Glauber dynamics of a lattice gas on the checkerboard lattice

Every site of the checkerboard lattice (each site has 4 axial bonds and 2 diagonal bonds) has a particle (●) or none (○). A configuration's weight has a factor 1/2 per axial bond with both ends occupied, 1/3 per diagonal bond with both ends occupied and 1/2 per particle. At rate 1 each site is redrawn given the rest. Bound the generator's least nonzero decay rate Δ, for all large periodic systems whose sides are multiples of 6 cells.

All bounds and ranges are rounded outwards (lower limits down, upper ones up). The percentage width comes from the printed bounds.

Dobrushin's bound. A one-site difference between two coupled copies heals at rate 1. It spreads to a neighbour no faster than its influence, the total variation by which it changes that neighbour's law. So Δ ≥ 1 − Σ influence. Throughout, outside neighbours are treated as independent, even if shared or adjacent, which only adds cases. A site's law, as one neighbour (the partner) changes, with one row for each value of its odds:
other neighbours | odds ●:○ without the partner | P(●) if the partner is ●, ○ | influence
axial bond (largest only):
axial ●●●, diagonal ○○ | 1:16 | 1/33, 1/17 | 16/561
axial ●●○, diagonal ●○ | 1:24 | 1/49, 1/25 | 24/1225
axial ●●○, diagonal ○○ | 1:8 | 1/17, 1/9 | 8/153
axial ●○○, diagonal ●○ | 1:12 | 1/25, 1/13 | 12/325
axial ●○○, diagonal ○○ | 1:4 | 1/9, 1/5 | 4/45
axial ○○○, diagonal ●● | 1:18 | 1/37, 1/19 | 18/703
axial ○○○, diagonal ●○ | 1:6 | 1/13, 1/7 | 6/91
axial ○○○, diagonal ○○ | 1:2 | 1/5, 1/3 | 2/15
diagonal bond (largest only):
axial ●●●●, diagonal ○ | 1:32 | 1/97, 1/33 | 64/3201
axial ●●●○, diagonal ○ | 1:16 | 1/49, 1/17 | 32/833
axial ●●○○, diagonal ● | 1:24 | 1/73, 1/25 | 48/1825
axial ●●○○, diagonal ○ | 1:8 | 1/25, 1/9 | 16/225
axial ●○○○, diagonal ● | 1:12 | 1/37, 1/13 | 24/481
axial ●○○○, diagonal ○ | 1:4 | 1/13, 1/5 | 8/65
axial ○○○○, diagonal ● | 1:6 | 1/19, 1/7 | 12/133
axial ○○○○, diagonal ○ | 1:2 | 1/7, 1/3 | 4/21
Here 1 − (4·2/15 + 2·4/21) gives Δ ≥ 3/35.

Pairs. Minus the generator is a sum H of projectors hₓ = 1 − (conditional average over site x), which commute unless adjacent, so H² ≥ H + Σ{h,h′} over bonds. Also {h,h′} ≥ −c(h + h′), with c the two sites' maximal correlation given the rest. The largest distinct values:
bond | their odds without each other | joint weights | c²
axial | 1:2, 1:2 | [[1,4], [4,8]] | 8²/(5·12·5·12) = 4/225
diagonal | 1:2, 1:2 | [[1,6], [6,12]] | 24²/(7·18·7·18) = 16/441
So the largest c on each bond equals the largest influence, and this gains nothing on Dobrushin.

The coefficient of h may depend on the other sites, which h leaves alone. An exact check shows {h,h′} + ah + a′h′ ≥ 0 with these a, listed by the site's odds without its partner, for partner ●, ○:
diagonal bond: 1:96 → 0.27, 0.01; 1:32 → 0.27, 0.02; 1:48 → 0.25, 0.02; 1:16 → 0.35, 0.04; 1:24 → 0.26, 0.03; 1:8 → 0.32, 0.06; 1:12 → 0.27, 0.05; 1:4 → 0.35, 0.11; 1:6 → 0.3, 0.08; 1:2 → 0.38, 0.16
axial bond: 1:144 → 0.03, 0.01; 1:48 → 0.11, 0.01; 1:72 → 0.06, 0.01; 1:16 → 0.17, 0.03; 1:24 → 0.11, 0.02; 1:36 → 0.08, 0.02; 1:18 → 0.11, 0.03; 1:8 → 0.2, 0.05; 1:12 → 0.15, 0.04; 1:4 → 0.24, 0.07; 1:6 → 0.19, 0.06; 1:2 → 0.27, 0.1
Over its bonds, a site's a add up, for example, to 0.03 + 0.32 + 2·0.02 + 2·0.15 = 0.69 amid axial ●●○○, diagonal ●○; 0.05 + 0.35 + 3·0.04 + 0.19 = 0.71 amid axial ●○○○, diagonal ●○; 2·0.06 + 2·0.05 + 2·0.24 = 0.7 amid axial ●●○○, diagonal ○○; 2·0.11 + 3·0.07 + 0.27 = 0.7 amid axial ●○○○, diagonal ○○; 2·0.3 + 4·0.03 = 0.72 amid axial ○○○○, diagonal ●●; 0.08 + 0.38 + 4·0.06 = 0.7 amid axial ○○○○, diagonal ●○; 2·0.16 + 4·0.1 = 0.72 amid axial ○○○○, diagonal ○○. The largest possible sum is 0.72, so Δ ≥ 0.28.

Clusters. A semidefinite program shares the products in H² among the bonds and the connected sets of k sites, so that each set's Σb{h,h′} + Σah is ≥ 0 for every boundary. Then Δ ≥ 1 − Σa, summed over the sets that contain a site.
k | shapes | boundary cases | Δ ≥ (each a constant) | Δ ≥ (each a depends on the neighbours) | unknowns in the latter | seconds
2 | 2 | 133 | 0.0857 | 0.324 | 44 | 0.1
3 | 4 | 2394 | 0.526 | 0.598 | 274 | 8
Without the positive products of non-neighbours, k = 3 gives 0.598.

Upper bound. Δ ≤ ⟨H²⟩/⟨H⟩ for any test function. Take Σεₓuₓ, with u = 1, 0 on ●, ○ and ε having phases in multiples of π/3 whose differences have mean cosine 0 on axial bonds and −1 on diagonal bonds (averaging over the pattern's symmetric images gives every such bond that mean). With dₓ = hₓuₓ, the ratio is 1 + 2Σ_bonds Re(ε*ε′)⟨dd′⟩/Σ_sites |ε|²⟨d²⟩. Each average lies between its extremes over all boundary conditions of a surrounding patch:
patch | ⟨d²⟩ | ⟨dd′⟩ axial | ⟨dd′⟩ diagonal | Δ ≤
10 sites (0.04 s) | 0.123 to 0.2 | 0.0103 to 0.024 | 0.0148 to 0.0334 | 0.852
14 sites (0.06 s) | 0.124 to 0.181 | 0.0104 to 0.0212 | 0.015 to 0.0307 | 0.835
20 sites (0.8 s) | 0.128 to 0.16 | 0.011 to 0.0169 | 0.0156 to 0.025 | 0.805
Per cell, the last is 1 + (−4·0.0156)/(2·0.16). So 0.598 ≤ Δ ≤ 0.805, a width of 26% of the upper bound.